Delsarte–Yudin bounds for 27 particles on the sphere S³ with the long-range repulsion −r

N = 27 classical particles lie on the unit sphere in ℝ⁴, and r is the chord between two. The energy E sums −r over all 351 pairs, and E₀ is its minimum.

Bounds are rounded outwards (lower ones down, upper ones up). Gaps come from the printed bounds, and shares of the gap are rounded so that they add up.

With t = x·y = 1 − r²/2, a pair has f(t) = −(2 − 2t)^(1/2). The zonal polynomials of S³ are P₁ = t, P₂ = (4t² − 1)/3, P₃ = 2t³ − t, P₄ = (16t⁴ − 12t² + 1)/5, P₅ = (16t⁵ − 16t³ + 3t)/3, P₆ = (64t⁶ − 80t⁴ + 24t² − 1)/7, … By the addition theorem, each structure factor S_k = 1 + (2/27) Σ_pairs P_k(t) is a sum of squares. For h = Σ c_k P_k,
E = 364.5 c₀ − 13.5 h(1) + Σ_pairs (f − h) + 13.5 Σ_(k≥1) c_k S_k,
so E₀ ≥ 364.5 c₀ − 13.5 h(1) if h ≤ f and c₁, c₂, … ≥ 0.

Where should h touch f? The uniform moments are ⟨t^j⟩ = 0, 1/4, 0, 1/8, 0, 5/64, … If S₁ to S_m vanished, a particle's 26 partners would have Σ t^j = 27⟨t^j⟩ − 1 = −1, 23/4, −1, 19/8, −1, 71/64, … up to j = m. Rule m, the Gauss or Radau quadrature for these sums, puts w partners at each root t of a polynomial. As f's derivatives are nonnegative, its Hermite interpolant there is an h ≤ f. Each has c_k ≥ 0, and proves E₀ ≥ 13.5 Σ w f. The last column is the rule's own 1 + Σ w P_(m+1)(t), which no real configuration can make negative. All entries are calculated from the unrounded t and w.
m | polynomial | t (w) | f(t) | lower bound | S_(m+1)
1 | 26t + 1 | −1/26 (26) | −1.441 | −505.9 | −7.6
2 | (t + 1)(100t − 19) | −1 (4.99), 0.190 (21.01) | −2.000, −1.273 | −495.76 | −7.7
3 | 88t² + 12t − 19 | −0.538 (12.18), 0.401 (13.82) | −1.754, −1.094 | −492.475 | −3.2
4 | (t + 1)(114t² − 14t − 19) | −1 (1.61), −0.351 (13.27), 0.474 (11.12) | −2.000, −1.644, −1.025 | −491.930 | −2.2
5 | 26t³ + 12t² − 9t − 2 | −0.779 (4.63), −0.193 (11.8), 0.511 (9.57) | −1.886, −1.545, −0.9891 | −491.7907 | 0.89
At m = 6 the rule needs w = −8.1 at t = −1. Rule 5 has S₇ = 4.5, S₈ = 0.75, S₉ = −1.4, S₁₀ = 1.3, S₁₁ = 0.99.

For an explicit h of degree 5, round the nodes to −0.8, −0.8, −0.2, −0.2, 0.5, 0.5 (doubled where h is tangent). Calculated unrounded and shown to 6 decimals, f's divided differences are
order 0: −1.897367, −1.897367, −1.549193, −1.549193, −1, −1
order 1: 0.527046, 0.580289, 0.645497, 0.784562, 1
order 2: 0.088737, 0.108681, 0.198664, 0.307769
order 3: 0.033239, 0.069218, 0.155864
order 4: 0.027676, 0.066651
order 5: 0.029981
h = −1.897367 + 0.527046(t + 0.8) + 0.088737(t + 0.8)² + 0.033239(t + 0.8)²(t + 0.2) + 0.027676(t + 0.8)²(t + 0.2)² + 0.029981(t + 0.8)²(t + 0.2)²(t − 0.5)
= −1.414358 + 0.705762t + 0.174906t² + 0.098185t³ + 0.072647t⁴ + 0.029981t⁵
= −1.361551 + 0.764224 P₁ + 0.172044 P₂ + 0.064083 P₃ + 0.022702 P₄ + 0.005621 P₅.
Here f − h = (t + 0.8)²(t + 0.2)²(t − 0.5)² f⁽⁶⁾(ξ)/720 ≥ 0, h(1) = −0.332877 and E₀ ≥ −491.792.

Rule 5 violates S₉ ≥ 0. Linear programs go further, with h ≤ f proved in interval arithmetic.
degree | k > 5 held at S_k ≈ 0 | nearest shells t (w) with w ≥ 0.01, uncertified | lower bound | next S_k ≤ −0.002 (k ≤ 20) | seconds
9 | 9 | −0.397 (5.07), −0.101 (8.07), 0.517 (9.23) | −491.7802 | – | 0.06

The best of 1000 numerical descents has, numerically, 6 kinds of site (6 + 6 + 6 + 6 + 2 + 1), with t from −0.909 to 0.652. Its verified energy gives −491.7802 ≤ E₀ ≤ −491.7484. Random positions average −476.70, so the correlation energy (the amount that the upper bound saves) is 15.05. Relative to the correlation energy, the gap is 94% at degree 1, 27% at 2, 4.8% at 3, 1.2% at 4, 0.28% at 5 and 0.21% at 9.

Of the remaining gap of 0.0318, Σ (f − h) supplies 58.0% (all shares are uncertified, and from unrounded values). Here the trial's pairs are assigned to the relaxed optimum's nearest shell in t:
r | partners, relaxed | partners, trial | share of gap
0.983 | 9.23 | 9.85 | 45.7%
1.484 | 8.07 | 6.67 | 2.6%
1.672 | 5.07 | 5.78 | 1.2%
1.904 | 3.62 | 3.7 | 8.5%
The S_k supply 42.0%. Forbidding P_k at degree 9 adds the last column to the relative gap. A 0 means zero within the solvers' tolerance.
k | c_k | relaxed S_k | trial S_k | share of gap | loss
1 | 0.765 | 0 | 8.4×10⁻⁹ | under 0.1% | 981%
2 | 0.173 | 0 | 2.5×10⁻⁵ | 0.2% | 80%
3 | 0.0653 | 0 | 0.0029 | 8.2% | 21%
4 | 0.0236 | 0 | 0.021 | 21.6% | 4.4%
5 | 0.00648 | 0 | 0.013 | 3.6% | 0.83%
6 | 0 | 1.3 | 1.6 | 0% | 0
7 | 0 | 3.7 | 3.1 | 0% | 0
8 | 0 | 0.79 | 0.53 | 0% | 0
9 | 0.000668 | 0 | 0.29 | 8.4% | 0.070%

No slack term can exceed the gap, so a ground state has every r ≥ 0.52 (by interval bounds on the last f − h; the trial's least is 0.834) and S₁ ≤ 0.0318/(13.5c₁) ≤ 0.0031, or |Σx| ≤ 0.29.